Choosing moments to bound the energy of 1,3,5-trimethylenebenzene in the Hubbard model

The molecule is C₉H₉, with the SMILES [CH2]c1cc([CH2])cc([CH2])c1. Its nine carbons, numbered in that order, have one π orbital each, and the nine bonds are 1–2–3–4–5, 6–7–8, 2–9, 4–6 and 7–9. The Hamiltonian is H = −t Σ hᵢⱼ + U Σ nᵢ↑nᵢ↓, where hᵢⱼ = Σσ (c†ᵢσ cⱼσ + h.c.) hops along a bond. Here t = 1 and U = 1.5, so energies are in units of t.

E₀ is the lowest energy of this finite lattice model with nine π electrons. Which of 10 families of constraints raise a lower bound on it most?

Bounds are rounded outwards (lower ones down, upper ones up). Unless stated otherwise, gaps and percentages come from the printed numbers.

The Hückel levels are ±2.236, ±1.414 (twice) and 0 (three times), so nine free electrons leave an open shell, with three in the three orbitals at 0, at a total of −10.13. With the interaction, the best determinant found, with Sᶻ = 3/2, gives E₀ ≤ −7.4401, and a Lanczos vector of spin 3/2 over 15,876 determinants gives E₀ ≤ −7.6398. Their difference, 0.1997, serves as the correlation energy.

A ground state chosen with total Sᶻ = ½ makes the matrix ⟨A†B⟩ positive semidefinite for A, B in any list of operators, and has ⟨A†(Σnᵢ − 9)⟩ = ⟨A†(Sᶻ − ½)⟩ = 0, so the least ⟨H⟩ under these conditions is a lower bound. The first list has 1, cᵢσ, nᵢ, nᵢ↑nᵢ↓, cᵢ↑cᵢ↓, the spins Sᵢ and their adjoints. Averaging over particle–hole conjugation and the six permutations of the atoms that preserve H leaves 75 unknown moments, and the bound is −10.1290, which up to rounding is no better than dropping the interaction. No state has the optimal moments found. They make atom 2 empty, single and double with probabilities p₀ = 0.000, p₁ = 1.000 and p₂ = 0.000, for which Cauchy–Schwarz limits √(⟨h₁₂⟩² + ⟨h₂₃⟩² + ⟨h₂₉⟩²) to √(8p₁)(√p₀ + √p₂) = 0.00, yet they have √(1.241² + 1.068² + 1.068²) = 1.95.

At atom 2 the equations of motion are
  [c₂↑, H] = −c₁↑ − c₃↑ − c₉↑ + 1.5n₂↓c₂↑,
  [n₂↓c₂↑, H] = 1.5n₂↓c₂↑ − (n₂↓c₁↑ − S⁻₂c₁↓ + c†₁↓c₂↑c₂↓) − (n₂↓c₃↑ − S⁻₂c₃↓ + c†₃↓c₂↑c₂↓) − (n₂↓c₉↑ − S⁻₂c₉↓ + c†₉↓c₂↑c₂↓).
They suggest some of these 10 candidates, each taken together with adjoints, spin-rotated images and i ↔ j:
- Hubbard operators: nᵢ↓cᵢ↑ on the 9 atoms
- bond hops: c†ᵢσ cⱼσ′ on the 9 bonds
- bond pairs: cᵢσ cⱼσ′ on the 9 bonds
- spin-dressed electrons: Sᶻᵢcⱼ↑ + S⁻ᵢcⱼ↓ on the 9 bonds
- charge-dressed electrons: nᵢcⱼ↑ on the 9 bonds
- exchange operators: Sᵢ·Sⱼ on the 9 bonds
- spin-dressed Hubbard operators: Sᶻᵢ(nⱼ↓ − ½)cⱼ↑ + S⁻ᵢ(nⱼ↑ − ½)cⱼ↓ on the 9 bonds
- distant spin dressings: Sᶻᵢcₖ↑ + S⁻ᵢcₖ↓ on the 12 pairs i, k two bonds apart
- three-site operators: the spin-½ parts of c†cc, one factor per atom, on the 12 connected triples
- three-site density matrices: ρ ⪰ 0 on the 12 connected triples

Each round tries every candidate left. The table gives the share of the remaining gap that it closes, and the best is kept. A row ends when its family is kept. We stop after six rounds. Figures for sets whose bounds aren't printed use unrounded values.

candidate | round 1 | round 2 | round 3 | round 4 | round 5 | round 6
Hubbard operators | 81%
bond hops | 68% | 0.3% | 6% | 3% | 6% | 1%
bond pairs | 42% | 0% | 0% | 4% | 6% | 3%
spin-dressed electrons | 0% | 71%
charge-dressed electrons | 52% | 11% | 12% | 17% | 20%
exchange operators | 0% | 0% | 0% | 0% | 0% | 0%
spin-dressed Hubbard operators | 0% | 12% | 11% | 8% | 11% | 10%
distant spin dressings | 0% | 49% | 31% | 19%
three-site operators | 0% | 9% | 42%
three-site density matrices | 56% | 17% | 24% | 11% | 13% | 8%

round | added | moments | largest block | seconds for the kept set | E₀ ≥ | gap/correlation energy
1 | Hubbard operators | 99 | 12 | 0.06 | −8.1087 | 235%
2 | spin-dressed electrons | 174 | 22 | 0.1 | −7.7775 | 69%
3 | three-site operators | 846 | 58 | 5.6 | −7.7193 | 40%
4 | distant spin dressings | 1212 | 70 | 12 | −7.7045 | 32%
5 | charge-dressed electrons | 1434 | 80 | 17 | −7.6916 | 26%
6 | spin-dressed Hubbard operators | 1782 | 90 | 27 | −7.6866 | 23%

The spin-dressed electrons work together with the Hubbard operators: they raise the bound by under 0.001 in round 1, but by 0.3312 in round 2. Once the Hubbard operators are in, the gain from bond hops falls from 1.703 to 0.001. Leaving one family out of the final set multiplies its gap by 2.6 (Hubbard operators), 2.4 (spin-dressed electrons), 1.49 (three-site operators), 1.28 (distant spin dressings), 1.22 (charge-dressed electrons) and 1.11 (spin-dressed Hubbard operators).

Here are some uncertified moments of the optima found, beside the symmetry-averaged trial state's. Spin correlations are left out where the energy needn't fix them yet.

moment | round 1 | round 2 | round 6 | trial state
⟨n₁↑n₁↓⟩ | 0.079 | 0.101 | 0.107 | 0.110
⟨n₂↑n₂↓⟩ | 0.196 | 0.198 | 0.205 | 0.208
⟨n₃↑n₃↓⟩ | 0.119 | 0.151 | 0.162 | 0.168
⟨h₁₂⟩ | 1.203 | 1.147 | 1.140 | 1.147
⟨h₂₃⟩ | 1.046 | 1.061 | 1.067 | 1.064
⟨S₁·S₂⟩ | – | −0.214 | −0.200 | −0.201
⟨S₂·S₃⟩ | – | −0.176 | −0.161 | −0.159

The mean occupations per one-electron orbital, each rounded on its own, are:

level | round 1 | round 2 | round 6 | trial state
−2.236 | 1.988 | 1.976 | 1.976 | 1.978
−1.414 | 1.966 | 1.962 | 1.964 | 1.963
0.000 | 1.000 | 1.000 | 1.000 | 1.000
1.414 | 0.034 | 0.038 | 0.036 | 0.037
2.236 | 0.012 | 0.024 | 0.024 | 0.022

With the multipliers checked in interval arithmetic, the families kept give −7.6866 ≤ E₀ ≤ −7.6398. For other values of U, here is the bracket with the first list and Hubbard operators, and the share of it that one more family closes.

U | 1 | 2 | 4 | 8 | 16
E₀ ≤ | −8.401 | −6.946 | −4.827 | −2.769 | −1.443
E₀ ≥ | −8.728 | −7.544 | −5.758 | −3.718 | −2.086
bond hops | 0% | 1% | 4% | 5% | 3%
bond pairs | 0% | 0% | 0% | 0% | 0.3%
spin-dressed electrons | 73% | 68% | 63% | 64% | 68%
charge-dressed electrons | 9% | 13% | 18% | 17% | 14%
exchange operators | 0% | 0% | 0% | 0% | 0%
spin-dressed Hubbard operators | 10% | 14% | 24% | 51% | 69%
distant spin dressings | 54% | 45% | 30% | 17% | 8%
three-site operators | 9% | 9% | 9% | 7% | 3%
three-site density matrices | 16% | 17% | 20% | 28% | 35%